A bulk donor with Rashba coupling, in a Zeeman field

In effective atomic units, H = ½p² + 1.5(σ_xp_y − σ_yp_x) − σ_z − 1/r, with Pauli matrices σ. Enclose E, the lowest level with J_z = L_z + σ_z/2 = −1/2 and even parity in z, in the 3D continuum.

Bounds, including intermediate ones, are rounded outwards (lower ones down, upper ones up). Gaps and percentages come from the printed numbers.

Without the attraction, H₀ has the lowest band ½p² − √((1.5p_y)² + (1.5p_x)² + 1²). At its minimum the spin makes an angle with the field whose cosine is 4/9, and the energy is E₀ = −1.5²/2 − 1²/4.5 = −97/72.

Absorbing the coupling into a matrix gauge field costs at most (2.25 + 2.25)/2, so the diamagnetic inequality gives E ≥ −0.5 − 2.25 − 1 = −3.75. Giving 0.2p² to the attraction puts its lowest level in this sector, n = 1, at −0.5/0.4. Then the band of H₀ − 0.2p² starts at −1.5²/1.2 − 0.6·1²/4.5 = −241/120. Together, E ≥ −3.2584. From above, the trial function e^(−λr) with nℓ, m, spin = 1s, 0, ↓ has ⟨H⟩ = 0.5λ² − λ + 1, and λ = 1 gives E ≤ 0.5.

To prove E ≥ ε, show that H − ε has no negative eigenvalue. For a share t of the kinetic energy, write H − ε = [t(p² + λ²)/2 − 1/r] + W. The bracket is diagonal in the Sturmians, which are Coulomb functions with the common exponent λ and ⟨1/r⟩ = 1. Its entries are tλn − 1, with n = radial nodes + ℓ + 1, so only the first few are negative. If W ≥ 0, then W ≥ WP(PWP)⁻¹PW for any projector P (Aronszajn), and with P on a few Sturmians that leaves a finite matrix. For one function φ, with w = ⟨s, Wφ⟩ on each Sturmian s, the determinant changes sign, so that one negative eigenvalue is lifted, if ⟨φ, Wφ⟩ + Σw²/(tλn − 1) < 0. Sturmians left out of a table have w = 0.

Take t = 0.32, λ = 2 and ε = −2.45. Then the band of H₀ − 0.16p² starts at −1.5²/1.36 − 0.68·1²/4.5 ≥ −1.80553. That is at least ε + tλ²/2 = −1.81, so W ≥ 0. For the single Sturmian φ with nℓ, m, spin = 1s, 0, ↓,
  Wφ = [1.36/r + 0.45 + 1.5(σ_xp_y − σ_yp_x) − σ_z]φ.
The table has each operator's element between s and φ at λ = 1. By scaling, w is their sum with the weights 0.45/2 = 0.225, 1.5 and −1/2 = −0.5, plus 1.36 for s = φ.
s (nℓ, m, spin) | overlap | σ_xp_y − σ_yp_x | σ_z | w | tλn − 1 | w²/(tλn − 1)
1s, 0, ↓ | 1 | 0 | −1 | 2.085 | −0.36 | −12.08
2s, 0, ↓ | −√2/2 | 0 | √2/2 | −0.5127 | 0.28 | 0.9388
2p, −1, ↑ | 0 | −1 | 0 | −1.500 | 0.28 | 8.036
The last column and ⟨φ, Wφ⟩ = 2.085 add up to −1.0 < 0. That lifts the bracket's only negative entry, so E ≥ −2.45.

A mixture φ = Σ c·s does better, at t = 0.26, λ = 2 and ε = −2.31. Then the band of H₀ − 0.13p² starts at −1.5²/1.48 − 0.74·1²/4.5 ≥ −1.68472. That covers ε + tλ²/2 = −1.79. With ⟨X⟩ for ⟨s, Xφ⟩ at λ = 2,
  w = ⟨s, Wφ⟩ = 1.48·n·c + 0.31⟨1⟩ + 1.5⟨σ_xp_y − σ_yp_x⟩ − ⟨σ_z⟩.
s (nℓ, m, spin) | c | ⟨1⟩ | ⟨σ_xp_y − σ_yp_x⟩ | ⟨σ_z⟩ | w | tλn − 1 | w²/(tλn − 1)
1s, 0, ↓ | 10 | 4.646 | −6.000 | −4.646 | 11.89 | −0.48 | −294.5
2s, 0, ↓ | 1 | −2.5355 | 0 | 2.5355 | −0.3615 | 0.04 | 3.267
2p, −1, ↑ | 6 | 6.000 | −10.00 | 6.000 | −1.380 | 0.04 | 47.61
3s, 0, ↓ | 0 | −0.6124 | 3.464 | 0.6124 | 4.394 | 0.56 | 34.48
3p, −1, ↑ | 0 | −3.00000 | −1.41421 | −3.00000 | −0.05132 | 0.56 | 0.0047
3d, 0, ↓ | 0 | 0 | −4.899 | 0 | −7.349 | 0.56 | 96.44
Here Σ cw = 110.3 and the last column sums to −112.7. Their total is negative, so E ≥ −2.31.

Now P takes all Sturmians with n ≤ N. The upper bound is Rayleigh–Ritz's in the same shells, with its own λ, and both are checked in interval arithmetic.
N | functions | λ | t | lower | upper | gap/binding | seconds, given λ
1 | 1 | 2.1 | 0.3 | −2.43 | 0.5 | 4.2 | 0.009
2 | 3 | 2 | 0.27 | −2.25 | −1.78 | 0.68 | 0.009
3 | 6 | 1.9 | 0.24 | −2.102 | −1.954 | 0.21 | 0.009
5 | 15 | 1.9 | 0.23 | −2.0476 | −2.0351 | 0.018 | 0.01
7 | 28 | 1.9 | 0.228 | −2.04331 | −2.04239 | 0.0013 | 0.01
10 | 55 | 1.9 | 0.228 | −2.0429923 | −2.042974 | 2.6e-5 | 0.02
14 | 105 | 1.9 | 0.22 | −2.042984819 | −2.042984749 | 1.0e-7 | 0.02
The binding energy obeys 0.695762526 ≤ E₀ − E ≤ 0.695762597, and relative gaps use its lower end. The earlier lower bounds fall short of the best upper one by 245% (diamagnetic inequality), 175% (shared kinetic energy), 58% (one-function projection) and 38% (mixture).

Perturbation theory from −1/2 adds 1 at first order, and −2.25 (ℓ = 1) at second order. Its total, −1.750, is above the best upper bound by 42% of the binding energy.

Keeping only the lowest angular momenta, at N = 10 and the same λ, with t searched afresh:
max ℓ | its weight in ψ at N = 14 (uncertified) | lower | upper
0 | 0.2800 | −2.43 | 0.6
1 | 0.5963 | −2.23 | −1.83
2 | 0.0660 | −2.092 | −1.978
3 | 0.0477 | −2.064 | −2.027
4 | 0.0060 | −2.0466 | −2.0382

The best Ritz function's moments (uncertified), with the first trial's in brackets, are ⟨1/r⟩ ≈ 1.11 (1.00), ⟨r⟩ ≈ 1.27 (1.50), ⟨σ_xp_y − σ_yp_x⟩ ≈ −1.59 (0) and ⟨σ_z⟩ ≈ 0.295 (−1.00).

Varying the Zeeman field:
Zeeman field | E₀ | binding at least | at most
0 | −1.125 | 0.84027 | 0.84028
0.5 | −85/72 | 0.76858 | 0.76859
1 | −97/72 | 0.69576 | 0.69577
2 | −145/72 | 0.51926 | 0.51927
4 | −4 | 0.23595 | 0.23596

The sector's lowest level of H + gσ_z is concave in g, and its slope is the mean ⟨σ_z⟩. So the chords between lower bounds at ±g and E ≤ −2.042984749 enclose that mean.
g | lower at g | lower at −g | mean ≥ | ≤
0.3 | −1.973629165 | −2.150184376 | 0.23 | 0.36
0.03 | −2.034316629 | −2.052032140 | 0.288 | 0.302
0.003 | −2.042100909 | −2.043872520 | 0.2946 | 0.2960